Two electrons in an oblate quantum dot

Two electrons in a trap with frequencies 1, 1 and 3 have the relative Hamiltonian H = p² + ¼[x² + y² + 9z²] + λ/r on ℝ³, in oscillator units, with λ = 4. E₁ ≤ E₂ ≤ … are its singlet levels that are odd in z, with angular momentum 3 about that axis.

Bounds, including ρ, are rounded outwards (lower ones down, upper ones up). Gaps come from the printed numbers.

At λ = 0, the levels 3(i + ½) + (j + 1), with i odd and j = 3, 5, …, begin with 8.5 at (1, 3), 10.5 at (1, 5), 12.5 at (1, 7), 14.5 at (1, 9), 14.5 at (3, 3) and 16.5 at (1, 11). The tangent 4/r ≥ 6/3.2 − 2r²/3.2³ takes 0.2441 off each squared trap frequency, leaving modes 2.9590 and 0.8694. So E₁ ≥ 9.791 from 1.8750 + 1.5 × 2.9590 + 4 × 0.8694 and E₂ ≥ 11.529 from 1.8750 + 1.5 × 2.9590 + 6 × 0.8694.

Trial functions are rᵏ Y(l, m = 3) exp(−0.425r²), with θ the angle from the z axis and |l| ≤ k ≤ D. H sends rᵏ to [l(l + 1) − k(k + 1)]rᵏ⁻² + λrᵏ⁻¹ + (1.7k + 2.55)rᵏ + (−0.4725 + 2 cos²θ)rᵏ⁺², and between l = 4, 6 and 8, cos²θ has diagonal 3/11, 13/33, 25/57 and couplings √(48/1573) and √(88/1989).

Levels rise with λ, and if Eₙ₊₁ ≥ ρ, a state with mean η < ρ and variance σ² proves Eₙ ≥ η − σ²/(ρ − η). So start from E₆ ≥ 16.5, and raise λ while the Ritz value of E₅ (D = 28) stays under that.
λ | Ritz values just below η | η − σ²/(ρ − η) | from here on
4 | 9.89, 11.80, 13.73, 15.67 | 15.8050 − (2.6×10⁻⁵)/(16.5 − 15.8050) | E₅ ≥ 15.804
4 | 9.89, 11.80, 13.73 | 15.6715 − 0.0016/(15.804 − 15.6715) | E₄ ≥ 15.659

At λ = 4, take ρ = 15.659. On the lowest three Ritz vectors, each negative eigenvalue μ of H − ρ against (H − ρ)² gives one of Lehmann's lower bounds ρ + 1/μ, from E₃ down. E₁'s gap is relative to its Coulomb shift 1.39.
D | functions | E₃ | E₂ | E₁ | σ² for E₁ | gap | time
6 | 4 | [10.54, 18.61] | [8.36, 14.21] | ≤ 10.371 | 2.6 | – | 6 ms
8 | 9 | [12.01, 16.17] | [9.81, 12.69] | ≤ 10.026 | 1.1 | – | 7 ms
12 | 25 | [12.44, 14.20] | [11.02, 11.90] | [9.868, 9.900] | 0.091 | 2.3% | 10 ms
16 | 49 | [13.40, 13.79] | [11.781, 11.810] | [9.89279, 9.89343] | 0.0034 | 0.046% | 30 ms
24 | 121 | [13.7318, 13.7334] | [11.804911, 11.804937] | [9.89328234, 9.89328258] | 1.4×10⁻⁶ | 1.7×10⁻⁵% | 70 ms
32 | 225 | [13.73321269, 13.73321364] | [11.804933897, 11.804933907] | [9.893282544, 9.893282545] | 2.5×10⁻¹⁰ | 7.2×10⁻⁸% | 0.17 s
For E₁ alone, ρ = 11.529 would have served too. E₁'s trial state has weights 0.6657, 0.2578, 0.0625, 0.0118, 0.0019, 0.0003 in l = 4, 6, 8, 10, 12, 14, and under 0.0001 in each other l.